Delsarte–Yudin and Cohn–Woo three-point bounds for 28 particles on the sphere S³ with the Gaussian core exp(−2r²)

N = 28 classical particles lie on the unit sphere in ℝ⁴, and r is the chord between two. The energy E sums exp(−2r²) over all 378 pairs, and E₀ is its minimum.

Bounds are rounded outwards (lower ones down, upper ones up). The percentages that pairs and triples leave or close come from the printed bounds, and shares of the slack are rounded so that they add up.

With t = x·y = 1 − r²/2, a pair has f(t) = exp(4t − 4). The zonal polynomials of S³ are P₁ = t, P₂ = (4t² − 1)/3, P₃ = 2t³ − t, P₄ = (16t⁴ − 12t² + 1)/5, P₅ = (16t⁵ − 16t³ + 3t)/3, P₆ = (64t⁶ − 80t⁴ + 24t² − 1)/7, … By the addition theorem, each structure factor S_k = 1 + (1/14) Σ_pairs P_k(t) is a sum of squares. For h = Σ c_k P_k,
E = 392 c₀ − 14 h(1) + Σ_pairs (f − h) + 14 Σ_(k≥1) c_k S_k,
so E₀ ≥ 392 c₀ − 14 h(1) if h ≤ f and c₁, c₂, … ≥ 0.

Where should h touch f? The uniform moments are ⟨t^j⟩ = 0, 1/4, 0, 1/8, 0, 5/64, … If S₁ to S_m vanished, a particle's 27 partners would have Σ t^j = 28⟨t^j⟩ − 1 = −1, 6, −1, 5/2, −1, 19/16, … up to j = m. Rule m, the Gauss or Radau quadrature for these sums, puts w partners at each root t of a polynomial. As f's derivatives are nonnegative, its Hermite interpolant there is an h ≤ f. Each has c_k ≥ 0, and proves E₀ ≥ 14 Σ w f. The last column is the rule's own 1 + Σ w P_(m+1)(t), which no real configuration can make negative. All entries are calculated from the unrounded t and w.
m | polynomial | t (w) | f(t) | lower bound | S_(m+1)
1 | 27t + 1 | −1/27 (27) | 0.01579 | 5.9 | −8.0
2 | (t + 1)(26t − 5) | −1 (5.19), 5/26 (21.81) | 0.0003355, 0.03953 | 12.09 | −8.1
3 | 23t² + 3t − 5 | −0.536 (12.69), 0.406 (14.31) | 0.002146, 0.09276 | 18.96 | −3.4
4 | (t + 1)(30t² − 4t − 5) | −1 (1.69), −0.347 (13.86), 0.480 (11.45) | 0.0003355, 0.004571, 0.1251 | 20.945 | −2.5
5 | 14t³ + 6t² − 5t − 1 | −0.771 (5.01), −0.178 (12.29), 0.521 (9.7) | 0.0008368, 0.008994, 0.1470 | 21.570 | 0.57
At m = 6 the rule needs w = −1.4 at t = −1. Rule 5 has S₇ = 4.6, S₈ = 1.2, S₉ = −1.5, S₁₀ = 1.1, S₁₁ = 1.0. Imposing S_k ≥ 0 up to k = 20 gives 21.6125.

For an explicit h of degree 5, round the nodes to −0.8, −0.8, −0.2, −0.2, 0.5, 0.5 (doubled where h is tangent). Calculated unrounded and shown to 5 decimals, f's divided differences are
order 0: 0.00075, 0.00075, 0.00823, 0.00823, 0.13534, 0.13534
order 1: 0.00299, 0.01247, 0.03292, 0.18158, 0.54134
order 2: 0.01581, 0.03408, 0.21237, 0.51395
order 3: 0.03045, 0.13715, 0.43082
order 4: 0.08208, 0.2259
order 5: 0.11063
h = 0.00075 + 0.00299(t + 0.8) + 0.01581(t + 0.8)² + 0.03045(t + 0.8)²(t + 0.2) + 0.08208(t + 0.8)²(t + 0.2)² + 0.11063(t + 0.8)²(t + 0.2)²(t − 0.5)
= 0.01784 + 0.06891t + 0.14134t² + 0.23001t³ + 0.24803t⁴ + 0.11063t⁵
= 0.08418 + 0.21848 P₁ + 0.24552 P₂ + 0.17032 P₃ + 0.07751 P₄ + 0.02074 P₅.
Here f − h = (t + 0.8)²(t + 0.2)²(t − 0.5)² f⁽⁶⁾(ξ)/720 ≥ 0, h(1) = 0.81675 and E₀ ≥ 21.56.

Could real particles follow rule 5? Call its shells A, B, C. The polynomials ℓ_a = Σ ℓ_ak P_k that are 1 on shell a and 0 on the others are 0.2052 − 0.447 P₁ + 0.9776 P₂, 0.3659 − 0.6047 P₁ − 1.8085 P₂, 0.4289 + 1.0517 P₁ + 0.8309 P₂. Sums of their products would be uniform averages, so a pair in shell c, at t, would carry 28 Σ ℓ_ak ℓ_bk P_k(t)/n_k − ℓ_a(1)δ_bc − ℓ_b(1)δ_ac triangles with the other sides a and b, where n_k = 1, 4, 9 counts harmonics. The table uses the unrounded t and ℓ, and takes each triangle on one of its sides.
ab on c | Gram determinant | count
AA on A | −1.704 | −0.003
AB on A | −0.434 | 0.158
AC on A | 0.158 | 3.855
BB on A | 0.293 | 6.457
BC on A | 0.245 | 5.677
CC on A | −0.556 | 0.167
BB on B | 0.894 | 4.425
BC on B | 0.699 | 4.236
CC on B | 0.33 | 3.15
CC on C | 0.469 | 4.621
The count is negative for AA on A. The count is positive, although a negative determinant forbids the triangle, for AB on A and CC on A.

For three distinct particles x, y, z let u = x·y, v = x·z, p = y·z − uv and q = (1 − u²)(1 − v²). The zonal polynomials of the azimuths about x become Q₀ = 1, Q₁ = p, Q₂ = (3p² − q)/2, Q₃ = (5p³ − 3pq)/2, Q₄ = (35p⁴ − 30p²q + 3q²)/8, Q₅ = (63p⁵ − 70p³q + 15pq²)/8, … Averaged over triples, M_k[i, j] = 26⟨u^i v^j Q_k⟩ + ⟨u^(i+j) (1 − u²)^k⟩ is positive semidefinite, by the same addition theorem, and the Gram determinant requires q ≥ p². A semidefinite program adds this up to total degree D, and interval arithmetic verifies its bound.
D | moments | nearest shells t (w) with w > 0.06, uncertified | lower bound | seconds
10 | 66 | −0.81 (3.9), −0.4 (4.9), −0.09 (8.8), 0.53 (9.3) | no gain | 0.7
12 | 101 | −0.8 (4), −0.37 (5.6), −0.08 (7.9), 0.17 (0.3), 0.53 (9.3) | 21.6158 | 0.9
14 | 146 | −0.8 (4), −0.37 (4), −0.13 (9.6), 0.52 (9.4) | 21.6245 | 2.2
16 | 203 | −0.8 (4), −0.33 (6.8), −0.06 (6.9), 0.52 (9.3) | 21.6396 | 7.2
At D = 14 and 16 the partners aren't all resolved into sharp shells. Each t is a group's mean, and the rms spread about the means is 0.07 and 0.06.

The best of 1000 numerical descents has, numerically, 5 kinds of site (8 + 8 + 4 + 4 + 4), with t from −0.89 to 0.651. Its verified energy gives 21.6396 ≤ E₀ ≤ 21.6956. Random positions average 33.78, so the correlation energy (the amount that the upper bound saves) is 12.08. Pairs alone leave 0.69% of the correlation energy. Triples close 0% of that at D = 10, 4.0% at D = 12, 14.4% at D = 14 and 32.6% at D = 16, leaving 0.46%.

At D = 16 the gain over pairs (uncertified) falls to 11% without M₁, 30% without M₂, 17% without M₃, 64% without M₄ and 39% without M₅. It stays above 95% without any one of q ≥ p² and M₀. These tests don't cover the other constraints. S₁ to S₉ are 0, 0, 0, 0.0018, 0, 1.1, 3.6, 0.72, 0.21 in the relaxed optimum (where 0 means under 10⁻⁴) and 0, 0.00013, 0.00053, 0.00079, 0.0064, 1.5, 3.2, 0.59, 0.37 in the trial. On the trial, the certificate's slack comes from M₅ (27%), penalized triangles (23%), M₄ (18%), M₃ (14%), M₂ (7%) and smaller terms (11%).